Order of two Bloch levels at M in a tetragonal lattice with space group P4₂/nmc

A particle in the infinite continuum has H = −∇² + V, with

V = 0.4 C₁ + 0.2 C₂
C₁ = sin x sin z − sin y sin z
C₂ = cos 2x cos z − cos 2y cos z

The coordinates are the phases bᵢ·r of the cell's reciprocal basis, so ∇² = ∂x² + ∂y² + 0.25∂z², with energies in units of ħ²b₁²/2m. Reciprocal vectors G = (h, j, l) have integer entries, and |G|² = h² + j² + 0.25l².

At Bloch vector k = (1/2, 1/2, 0), sector A is even under (x, y, z) → (−y + π, −x + π, z + π), and odd under (−x + π, y, z). Sector B is odd under (−x + π, y, z) and (y + π, x + π, −z + π). Bound their lowest levels, E_A and E_B, and Δ = E_B − E_A.

Bounds are rounded outwards (lower ones down, upper ones up). Percentages, and bounds on Δ for this V, come from the printed numbers.

Term by term V ≥ −(0.4×2 + 0.2×2) = −1.2, and subdividing the cell proves V ≥ v = −0.801.

Sector A has symmetrized waves of kinetic energy 0.5, 1.5, 1.5, …, of which 15 are needed.

function | kinetic energy t | mean square
f₁ = sin(x/2 + y/2) − cos(x/2 − y/2) | 0.5 | 1
f₂ = sin(x/2 + y/2) sin 2z − cos(x/2 − y/2) sin 2z | 1.5 | 1/2
f₃ = sin(x/2 + y/2) cos 2z − cos(x/2 − y/2) cos 2z | 1.5 | 1/2
f₄ = cos(3x/2 + y/2) + sin(3x/2 − y/2) + cos(x/2 + 3y/2) − sin(x/2 − 3y/2) | 2.5 | 2
f₅ = [cos(3x/2 + y/2) + sin(3x/2 − y/2) − cos(x/2 + 3y/2) + sin(x/2 − 3y/2)] cos z | 2.75 | 1
f₆ = [cos(3x/2 + y/2) + sin(3x/2 − y/2) − cos(x/2 + 3y/2) + sin(x/2 − 3y/2)] sin z | 2.75 | 1
f₇ = [cos(3x/2 + y/2) + sin(3x/2 − y/2) + cos(x/2 + 3y/2) − sin(x/2 − 3y/2)] cos 2z | 3.5 | 1
f₈ = sin(3x/2 + 3y/2) + cos(3x/2 − 3y/2) | 4.5 | 1
f₉ = sin(3x/2 + 3y/2) sin 2z + cos(3x/2 − 3y/2) sin 2z | 5.5 | 1/2
f₁₀ = sin(3x/2 + 3y/2) cos 2z + cos(3x/2 − 3y/2) cos 2z | 5.5 | 1/2
f₁₁ = sin(5x/2 + y/2) − cos(5x/2 − y/2) + sin(x/2 + 5y/2) − cos(x/2 − 5y/2) | 6.5 | 2
f₁₂ = [sin(5x/2 + y/2) − cos(5x/2 − y/2) − sin(x/2 + 5y/2) + cos(x/2 − 5y/2)] cos z | 6.75 | 1
f₁₃ = [sin(5x/2 + y/2) − cos(5x/2 − y/2) + sin(x/2 + 5y/2) − cos(x/2 − 5y/2)] cos 2z | 7.5 | 1
f₁₄ = [cos(5x/2 + 3y/2) − sin(5x/2 − 3y/2) + cos(3x/2 + 5y/2) + sin(3x/2 − 5y/2)] sin 2z | 9.5 | 1
f₁₅ = [cos(7x/2 + y/2) + sin(7x/2 − y/2) + cos(x/2 + 7y/2) − sin(x/2 − 7y/2)] sin 2z | 13.5 | 1

C₁f₁ = −(1/2) f₆
C₂f₁ = −(1/2) f₅ + (1/2) f₁₂
Vf₁ = −0.1 f₅ − 0.2 f₆ + 0.1 f₁₂
C₁f₆ = −(1/2) f₁ + (1/2) f₃ + (1/4) f₄ − (1/4) f₇ − (1/2) f₈ + (1/2) f₁₀ + (1/4) f₁₁ − (1/4) f₁₃
C₂f₆ = −(1/2) f₂ − (1/2) f₉ − (1/4) f₁₄ + (1/4) f₁₅
Vf₆ = −0.2 f₁ − 0.1 f₂ + 0.2 f₃ + 0.1 f₄ − 0.1 f₇ − 0.2 f₈ − 0.1 f₉ + 0.2 f₁₀ + 0.1 f₁₁ − 0.1 f₁₃ − 0.05 f₁₄ + 0.05 f₁₅

So f₁ has energy θ = 0.5, and squared couplings (after normalization) w₅ = 0.1² = 0.01, w₆ = 0.2² = 0.04 and w₁₂ = 0.1² = 0.01. Orthogonal to f₁ and f₆, H ≥ t + v ≥ 1.5 − 0.801 = 0.699. So E = 0.4725 is a lower bound if the Schur complement of H − E on f₁ and f₆ is nonnegative. Each other function lowers that by at most the product of its couplings over t + v − E, which leaves [[a, b], [b, c]], with
a = 0.0275 − 0.01/1.4765 − 0.01/5.4765 ≥ 0.0189
c = 2.2775 − 0.025/0.2265 − 0.02/1.2265 − 0.01/2.2265 − 0.04/3.2265 − 0.025/4.2265 − 0.02/5.2265 − 0.01/6.2265 − 0.0025/8.2265 − 0.0025/12.2265 ≥ 2.12207
b = −0.2
As a > 0 and ac ≥ b², E_A ≥ 0.4725. From above, f₁ + u f₆ has energy (0.5 − 0.4 u + 2.75 u²)/(1 + u²), and u = 0.088 gives E_A ≤ 0.4824.

Sector B starts at t = 0.5, 0.75, 1.5, …, of which ten are needed.

function | t | mean square
g₁ = cos(x/2 + y/2) − sin(x/2 − y/2) | 0.5 | 1
g₂ = cos(x/2 + y/2) sin z − sin(x/2 − y/2) sin z | 0.75 | 1/2
g₃ = cos(x/2 + y/2) cos 2z − sin(x/2 − y/2) cos 2z | 1.5 | 1/2
g₄ = sin(3x/2 + y/2) + cos(3x/2 − y/2) − sin(x/2 + 3y/2) + cos(x/2 − 3y/2) | 2.5 | 2
g₅ = [sin(3x/2 + y/2) + cos(3x/2 − y/2) − sin(x/2 + 3y/2) + cos(x/2 − 3y/2)] sin z | 2.75 | 1
g₆ = [sin(3x/2 + y/2) + cos(3x/2 − y/2) + sin(x/2 + 3y/2) − cos(x/2 − 3y/2)] cos z | 2.75 | 1
g₇ = [sin(3x/2 + y/2) + cos(3x/2 − y/2) + sin(x/2 + 3y/2) − cos(x/2 − 3y/2)] sin 2z | 3.5 | 1
g₈ = [sin(3x/2 + y/2) + cos(3x/2 − y/2) − sin(x/2 + 3y/2) + cos(x/2 − 3y/2)] cos 2z | 3.5 | 1
g₉ = [cos(5x/2 + y/2) − sin(5x/2 − y/2) − cos(x/2 + 5y/2) + sin(x/2 − 5y/2)] cos z | 6.75 | 1
g₁₀ = [cos(5x/2 + y/2) − sin(5x/2 − y/2) − cos(x/2 + 5y/2) + sin(x/2 − 5y/2)] sin 2z | 7.5 | 1

C₁g₁ = −g₂ + (1/2) g₅
C₂g₁ = (1/2) g₆ + (1/2) g₉
Vg₁ = −0.4 g₂ + 0.2 g₅ + 0.1 g₆ + 0.1 g₉
C₁g₂ = −(1/2) g₁ + (1/2) g₃ + (1/4) g₄ − (1/4) g₈
C₂g₂ = (1/4) g₇ + (1/4) g₁₀
Vg₂ = −0.2 g₁ + 0.2 g₃ + 0.1 g₄ + 0.05 g₇ − 0.1 g₈ + 0.05 g₁₀

Here θ = 0.5, and w₂ = 0.4²/2 = 0.08, w₅ = 0.2² = 0.04, w₆ = 0.1² = 0.01 and w₉ = 0.1² = 0.01. Keeping g₁ and g₂, with E = 0.252 below 1.5 − 0.801:
a = 0.248 − 0.05/1.697 − 0.01/5.697 ≥ 0.2167
c = 0.249 − 0.02/0.447 − 0.02/1.447 − 0.0125/2.447 − 0.0025/6.447 ≥ 0.1849
b = −0.2
As a > 0 and ac ≥ b², E_B ≥ 0.252. From above, g₁ + u g₂ has energy (0.5 − 0.4 u + 0.375 u²)/(1 + 0.5 u²), and u = 0.92 gives E_B ≤ 0.316.

So far −0.2304 ≤ Δ ≤ −0.1565, which already puts B lower. Now let P project on a sector's n functions of least kinetic energy, listed above or not. Ritz's upper bound ignores the rest. Schur's lower bound keeps the couplings to them, but lowers V to −0.801 among them. Aronszajn's lowers W = V + 0.801 ≥ 0 to WP(PWP)⁻¹PW, and also bounds the second level, which Temple's inequality needs.

sector | n | Ritz (upper) | Schur | Aronszajn | Temple | (upper − best lower)/splitting | time
A | 1 | 0.500 | 0.464 | 0.465 | 0.198 | 18% | 2 ms
A | 3 | 0.500 | 0.463 | 0.466 | 0.436 | 17% | 2 ms
A | 8 | 0.4777 | 0.4755 | 0.4756 | 0.4667 | 1.1% | 2 ms
A | 18 | 0.4775 | 0.4756 | 0.4756 | 0.4674 | 0.96% | 3 ms
A | 41 | 0.4758682 | 0.4758633 | 0.4758634 | 0.4758100 | 0.0024% | 5 ms
A | 91 | 0.47586377 | 0.47586366 | 0.47586366 | 0.47586184 | 5.6×10⁻⁵% | 13 ms
B | 1 | 0.50 | −0.18 | −0.09 | −0.98 | 300% | 3 ms
B | 3 | 0.306 | 0.269 | 0.272 | 0.182 | 17% | 3 ms
B | 7 | 0.2833 | 0.2778 | 0.2780 | 0.2522 | 2.7% | 3 ms
B | 18 | 0.2801 | 0.2787 | 0.2787 | 0.2666 | 0.71% | 3 ms
B | 40 | 0.2789024 | 0.2788982 | 0.2788982 | 0.2788148 | 0.0021% | 6 ms
B | 91 | 0.27889854 | 0.27889846 | 0.27889846 | 0.27889640 | 4.1×10⁻⁵% | 16 ms

Hence −0.19696531 ≤ Δ ≤ −0.19696512, and B is lower. Among all the levels at this k (uncertified), E_A is shared by bands 3 and 4 and E_B is shared by bands 1 and 2.

First-order perturbation theory gives Δ = 0, missing the splitting. Second order gives 0.5 − 0.05/2.25 − 0.01/6.25 ≈ 0.47618 for A, which is provably too high, by about 0.16% of |Δ|. For B it gives 0.5 − 0.08/0.25 − 0.05/2.25 − 0.01/6.25 ≈ 0.15618, which is provably too low, by about 62% of |Δ|.

With λV in place of V, the two unrounded second-order sums predict Δ ≈ −0.32 λ².

λ | predicted | certified Δ
−1 | −0.320 | [−0.197, −0.196]
0.25 | −0.0200 | [−0.0189, −0.0188]
0.5 | −0.0800 | [−0.0658, −0.0657]
1 | −0.320 | [−0.197, −0.196]
2 | −1.28 | [−0.505, −0.504]
4 | −5.12 | [−1.11, −1.10]